TM gap above band 3 of a hexagonal photonic crystal of round rods, with plane group p31m

Light in the plane of an infinite crystal obeys −∇²E = (2πν)² εE, for the field perpendicular to the plane, where ν is 1 over the vacuum wavelength. The cell is spanned by two unit vectors 120° apart. With centres in fractional coordinates, ε = 16 in discs of radius 0.05 centred at (1/3, 2/3) and (2/3, 1/3); ε = 16 in discs of radius 0.1 centred at (0, 1/4), (1/4, 0) and (3/4, 3/4); and ε = 2 elsewhere. Bound max ν₃(k) and min ν₄(k) over the Brillouin zone.

Bounds, including that on |k|, are rounded outwards (lower ones down, upper ones up). So are the percentages that bound gap/midgap, which come from the printed bounds on ν.

Wave vectors are listed in the reciprocal basis, so exp(2πi G·r) is periodic for integers G = (h, j), and |G|² = (4/3)[h² + hj + j²]. The discs fill f = 2×π×0.05²/(√3/2) ≈ 0.01814 and 3×π×0.1²/(√3/2) ≈ 0.10883 of the cell. So ε has mean 3.778 and Fourier coefficients 14 × Σ f F S, where F = 2J₁(x)/x at x = 2π|G| × radius, and S is the mean of exp(−2πi G·r) over the centres. These are the first few, with each entry calculated from unrounded values:

G | G² | x | F | S | coefficient
(1, 0) | 4/3 | 0.36, 0.73 | 0.984, 0.936 | −0.5, 0.333 | 0.350
(1, 1) | 4 | 0.63, 1.26 | 0.951, 0.815 | 1, −0.333 − 0.667i | −0.172 − 0.828i
(2, 0) | 16/3 | 0.73, 1.45 | 0.936, 0.759 | −0.5, −0.333 | −0.504
(2, 1) | 28/3 | 0.96, 1.92 | 0.889, 0.605 | −0.5, −0.333 − 0.667i | −0.420 − 0.614i
(3, 0) | 12 | 1.09, 2.18 | 0.859, 0.514 | 1, 0.333 | 0.479
(2, 2) | 16 | 1.26, 2.51 | 0.815, 0.393 | 1, −0.333 | 0.007
(3, 1) | 52/3 | 1.31, 2.62 | 0.801, 0.357 | −0.5, 0.333 | 0.079

Write [g] for a function's matrix in the kept plane waves. Ritz's method, with [ε], gives upper bounds. By Cauchy–Schwarz, multiplication by a positive g is at least the operator that is [1/g]⁻¹ on those waves and 0 on the rest. Apply that to g = c − ε, with a constant c > 16. The omitted waves then decouple and see ε = c. So replacing [ε] by c − [1/g]⁻¹ gives lower bounds, so long as each omitted wave has |k + G|² ≥ cν².

Symmetry and time reversal leave 1/12 of the zone, a triangle with corners Γ = (0, 0), M = (1/2, 0) and K = (1/3, 1/3). There |k| ≤ 0.6667, so c = (least omitted |G| − 0.6667)²/0.63², rounded down, serves up to ν = 0.63. Where a coarse search puts the edges:

waves | next G² | c | ν₃ at Γ | ν₄ at M | time
13 | 16/3 | 6.79 | ≤ 0.475, no lower bound | ≤ 0.579, no lower bound | 4 ms
43 | 52/3 | 30.8 | [0.426, 0.447] | [0.518, 0.563] | 10 ms
121 | 48 | 98.7 | [0.4410, 0.4440] | [0.5503, 0.5555] | 51 ms
349 | 388/3 | 288 | [0.44309, 0.44362] | [0.55343, 0.55422] | 0.7 s

With 349 waves, the symmetry points and corners have:

k | vacuum ν² | ν₃ | ν₄
Γ | 0, 4/3 (×6) | [0.443, 0.444] | [0.570, 0.572]
M | 1/3 (×2), 1 (×2) | [0.420, 0.422] | [0.553, 0.555]
K | 4/9 (×3), 16/9 (×3) | [0.340, 0.341] | [0.585, 0.587]

The quadratic form is convex in k. So on a triangle, the top Ritz value in the centre's three lowest states is greatest at a corner, and bounds ν₃ from above. Five triangles give ν₃ ≤ 0.4501:

corners | its ν there
Γ, (1/8, 0), (1/12, 1/12) | 0.4501, 0.4408, 0.4397
(1/12, 1/12), (1/4, 0), (1/6, 1/6) | 0.4418, 0.4374, 0.4203
(1/8, 0), (1/4, 0), (1/12, 1/12) | 0.4409, 0.4335, 0.4402
(1/6, 1/6), M, K | 0.4252, 0.4457, 0.3533
(1/4, 0), M, (1/6, 1/6) | 0.4360, 0.4270, 0.4237

For ν₄, take the lower-bound form, replace it by its tangent in k at the centre, and add a large penalty, of rank three, on its own three lowest states there. The least eigenvalue is then at most ν₄², and concave in k, so it's least at a corner. Five triangles give ν₄ ≥ 0.5395:

corners | its ν there
Γ, (1/4, 0), (1/6, 1/6) | 0.5543, 0.5664, 0.5662
(1/6, 1/6), (1/3, 1/12), K | 0.5699, 0.5548, 0.5734
(1/4, 0), M, (1/6, 1/6) | 0.5656, 0.5395, 0.5684
(1/3, 1/12), (5/12, 1/6), K | 0.5519, 0.5669, 0.5786
(1/3, 1/12), M, (5/12, 1/6) | 0.5596, 0.5458, 0.5620

Now bisect the worst cell repeatedly, each half keeping its parent's bound if that is better.

triangles | max ν₃ ≤ | min ν₄ ≥ | gap/midgap ≥ | time
1 + 1 | 0.5175 | 0.5170 | not proved | 0.4 s
5 + 5 | 0.4501 | 0.5395 | 18.0% | 2.5 s
20 + 20 | 0.4437 | 0.5530 | 21.9% | 9.0 s
20 + 80 | 0.4437 | 0.5534 | 22.0% | 28 s

So 0.4437 < ν < 0.5534 has no TM mode. Conversely ν₃ ≥ 0.44309 at Γ and ν₄ ≤ 0.55422 at M, which encloses both edges and limits the ratio to 22.3%. Before rounding, the cutoff's uncertainty in those two levels makes up nearly all of the enclosures' combined width. Those two Ritz states hold 86% and 50% of their electric energy where ε = 16.

TE modes fill this gap: band 2 runs from below 0.376 at M to above 0.629 at Γ.

With 151 waves and other sizes:

radius | max ν₃ | min ν₄
0.035, 0.085 | [0.479, 0.484] | [0.604, 0.611]
0.045, 0.095 | [0.452, 0.457] | [0.567, 0.574]
0.055, 0.105 | [0.429, 0.433] | [0.531, 0.537]
0.065, 0.115 | [0.409, 0.413] | [0.496, 0.501]

Raising ε anywhere lowers every frequency, so 0.484 < ν < 0.496 stays free of TM modes even if each radius errs independently by up to 0.015.